Ground-state bootstrap of a loop of three Josephson junctions

Superconducting islands 1 and 2 and the ground, 0, are joined by the junctions 1–0, 1–2 (flux phase π) and 2–0. A junction of the default area, 1, has capacitance C and Josephson energy 4, in units of e²/2C. H = 4nᵀc⁻¹n + V, where c is the capacitance matrix in units of C, nⱼ = −i ∂/∂φⱼ counts Cooper pairs, with no cut-off, and
  V = −4 cos φ₁ − 4 cos φ₂ + 4 cos(φ₁ − φ₂).
Bound the ground energy E₀ on both sides.

Bounds, including derived ones, are rounded outwards (lower ones down, upper ones up). Gaps and growth factors come from the printed numbers.

Here c = [2, −1; −1, 2], so the charging energy is (8n₁² + 8n₁n₂ + 8n₂²)/3. The ground state is invariant under (φ₁, φ₂) → (−φ₁, −φ₂) and (φ₁, φ₂) → (φ₂, φ₁). For an angle θ, write i[H, θ] = 2κm with [θ, m] = i, and V′ = i[m, V]. The stationarity of m sin tθ is the recursion 2κt⟨m cos tθ m⟩ = ⟨V′ sin tθ⟩ − ½κt³⟨cos tθ⟩. For instance, at t = 1:
  θ = φ₁: κ = 8/3, m = n₁ + 0.5n₂, V′ = 4 sin φ₁ + 2 sin φ₂ − 2 sin(φ₁ − φ₂)
    ⟨m cos θ m⟩ = (6 − 4⟨cos φ₁⟩ − 3⟨cos φ₂⟩ − 6⟨cos 2φ₁⟩ − 3⟨cos(φ₁ + φ₂)⟩ + 3⟨cos(φ₁ − φ₂)⟩ + 3⟨cos(2φ₁ − φ₂)⟩)/16
  θ = φ₁ − φ₂: κ = 8/3, m = 0.5n₁ − 0.5n₂, V′ = 2 sin φ₁ − 2 sin φ₂ − 4 sin(φ₁ − φ₂)
    ⟨m cos θ m⟩ = (−6 + 3⟨cos φ₁⟩ + 3⟨cos φ₂⟩ − 4⟨cos(φ₁ − φ₂)⟩ − 3⟨cos(2φ₁ − φ₂)⟩ − 3⟨cos(φ₁ − 2φ₂)⟩ + 6⟨cos(2φ₁ − 2φ₂)⟩)/16

For a real periodic F, H is the local energy ε = (H exp F)/exp F plus a positive form in the operators ∂ⱼ − ∂ⱼF. Take
  F = 0.65 cos φ₁ + 0.65 cos φ₂ − 0.65 cos(φ₁ − φ₂)
  ∂₁F = −0.65 sin φ₁ + 0.65 sin(φ₁ − φ₂)
  ∂₂F = −0.65 sin φ₂ − 0.65 sin(φ₁ − φ₂)
  ε = (−507 − 511 cos φ₁ − 511 cos φ₂ + 169 cos 2φ₁ + 169 cos(φ₁ + φ₂) + 511 cos(φ₁ − φ₂) + 169 cos 2φ₂ − 169 cos(2φ₁ − φ₂) − 169 cos(φ₁ − 2φ₂) + 169 cos(2φ₁ − 2φ₂))/300
A sum of squares proves ε ≥ −3.41, so E₀ ≥ −3.41.

At level L, an operator O combines products of up to L of V's exponentials, and of up to L − 1 with one nⱼ. Every state has ⟨O†O⟩ ≥ 0, and the ground state is stationary and has ⟨O†[H, O]⟩ ≥ 0 too. The least and greatest ⟨H⟩ that they allow bound E₀, by exactly checked semidefinite duals. The gap is from the lower bound to the best trial energy, relative to the energy gained from V, −E₀ ≈ 2.97.

L | operators | lower, from ⟨O†O⟩ alone | lower | upper | gap | seconds
1 | 9 | −3.69 | −3.32 | none | 0.12 | 0.08
2 | 33 | −3.003 | −2.9689 | −1.88 | 0.0012 | 0.2
3 | 75 | −2.9671 | −2.965375 | −2.21 | 6.1×10⁻⁶ | 0.9

Trial states give E₀ ≤ −2.26 (a product state) and E₀ ≤ −2.965357 (all |nⱼ| ≤ 15). The bootstrap's upper bound can't pass about −2.51, the ground energy with n shifted by (1/3, 1/3), whose commutators are the same. With constraints left out at level 2:

restriction | lower | distance from the best trial energy grows by
no exponential multiplies an nⱼ | −3.012 | ×13
only multiples of one term's angle | −2.9747 | ×2.6
⟨O†[H, O]⟩ ≥ 0 only at level 1, stationarity kept | −3.001 | ×10
no product of two exponentials | −3.026 | ×17
no new operator uses φ₁ − φ₂ | −3.015 | ×14

The constraints bound other means too. The last two columns are uncertified.

mean of | certified at level 2, with ⟨H⟩ ≤ the trial energy | an optimum of ⟨O†O⟩ ≥ 0 at level 1 | product state
cos φ₁ | [0.316, 0.343] | 0.38 | 0.50
cos(φ₁ − φ₂) | [−0.356, −0.304] | −0.38 | 0.17
n₁² | [0.237, 0.259] | 0.23 | 0.20
n₁n₂ | [−0.140, −0.109] | −0.11 | 0 within 10⁻⁴

O = −sin φ₁ + sin φ₂ − sin(φ₁ − φ₂) has zero mean, ⟨O[H, O]⟩ ≤ 4.503 and ⟨O²⟩ ≥ 3.103, so E₁ − E₀ ≤ 1.452 (diagonalization gives 1.293). With a flux phase of 0 on junction 1–2 instead, level 2 and a trial state put E₀ in [−6.7097, −6.6997], lower by at least 3.73. With a flux phase of π/2 on junction 1–2 instead, level 2 and a trial state put E₀ in [−5.5138, −5.5048], lower by at least 2.53. The harmonic approximation min V + ½Σω, with min V ≈ −6 and ω ≈ 4.00, 4.00, gives −2, which is provably too high.